An entropy bound for a polygonal well

(a) A particle in the plane has H = −∇² + N² (ħ²/2m = 1), where N = max[3y − 2x, −2x − 2y, x − 2y, 3x, 3x + y]. Enclose its lowest energy E₀.
(b) As in (a), with N = max[3y − 2x, −2x − 2y, x − 2y, 4x, 3x + y].
(c) As in (a), with N = max[3y − 2x, −2x − 2y, x − 2y, 6x].

Bounds are rounded outwards (lower ones down, upper ones up). Percentage gaps come from the rounded numbers as printed.

(a) Cut the polygon N ≤ 1 into triangles from the origin. The polygon's sides are
  3y − 2x = 1 from (2/11, 5/11) to (−1/2, 0): area 5/44, |∇N|² = 13
  −2x − 2y = 1 from (−1/2, 0) to (0, −1/2): area 1/8, |∇N|² = 8
  x − 2y = 1 from (0, −1/2) to (1/3, −1/3): area 1/12, |∇N|² = 5
  3x = 1 from (1/3, −1/3) to (1/3, 0): area 1/18, |∇N|² = 9
  3x + y = 1 from (1/3, 0) to (2/11, 5/11): area 5/66, |∇N|² = 10
So its area is A = 5/44 + 1/8 + 1/12 + 1/18 + 5/66 = 359/792, and |∇N|² has the mean μ = (65/44 + 1 + 5/12 + 1/2 + 25/33)/(359/792) = 3288/359.

The logarithmic Sobolev inequality and Gibbs's principle give βE₀ ≥ 2 + ln(πβ/Z) for every β > 0, where Z = ∫exp(−βN²) = A/β. The best β makes the right side 2. The logarithmic Sobolev bound is E₀ ≥ 2√(π/A) = 2√(792π/359) = 12√7898·√π/359 > 5.26.

The state exp(−aN²/2) has the energy μa + 1/a. The best width of the trial state gives E₀ ≤ 2√μ = 2√(3288/359) = 4√295098/359 < 6.06.

So 5.26 ≤ E₀ ≤ 6.06, a gap of 13% of the upper bound. A grid gives about 5.40 (uncertified).

(b) The polygon's sides are
  3y − 2x = 1 from (2/11, 5/11) to (−1/2, 0): area 5/44, |∇N|² = 13
  −2x − 2y = 1 from (−1/2, 0) to (0, −1/2): area 1/8, |∇N|² = 8
  x − 2y = 1 from (0, −1/2) to (1/4, −3/8): area 1/16, |∇N|² = 5
  4x = 1 from (1/4, −3/8) to (1/4, 1/4): area 5/64, |∇N|² = 16
  3x + y = 1 from (1/4, 1/4) to (2/11, 5/11): area 3/88, |∇N|² = 10
So its area is A = 5/44 + 1/8 + 1/16 + 5/64 + 3/88 = 291/704, and |∇N|² has the mean μ = (65/44 + 1 + 5/16 + 5/4 + 15/44)/(291/704) = 1028/97.

The logarithmic Sobolev bound is E₀ ≥ 2√(π/A) = 2√(704π/291) = 16√3201·√π/291 > 5.51.

The best width of the trial state gives E₀ ≤ 2√μ = 2√(1028/97) = 4√24929/97 < 6.52.

So 5.51 ≤ E₀ ≤ 6.52, a gap of 15% of the upper bound. A grid gives about 5.74 (uncertified).

(c) The polygon's sides are
  3y − 2x = 1 from (1/6, 4/9) to (−1/2, 0): area 1/9, |∇N|² = 13
  −2x − 2y = 1 from (−1/2, 0) to (0, −1/2): area 1/8, |∇N|² = 8
  x − 2y = 1 from (0, −1/2) to (1/6, −5/12): area 1/24, |∇N|² = 5
  6x = 1 from (1/6, −5/12) to (1/6, 4/9): area 31/432, |∇N|² = 36
So its area is A = 1/9 + 1/8 + 1/24 + 31/432 = 151/432, and |∇N|² has the mean μ = (13/9 + 1 + 5/24 + 31/12)/(151/432) = 2262/151.

The logarithmic Sobolev bound is E₀ ≥ 2√(π/A) = 2√(432π/151) = 24√453·√π/151 > 5.99.

The best width of the trial state gives E₀ ≤ 2√μ = 2√(2262/151) = 2√341562/151 < 7.75.

So 5.99 ≤ E₀ ≤ 7.75, a gap of 23% of the upper bound. A grid gives about 6.40 (uncertified).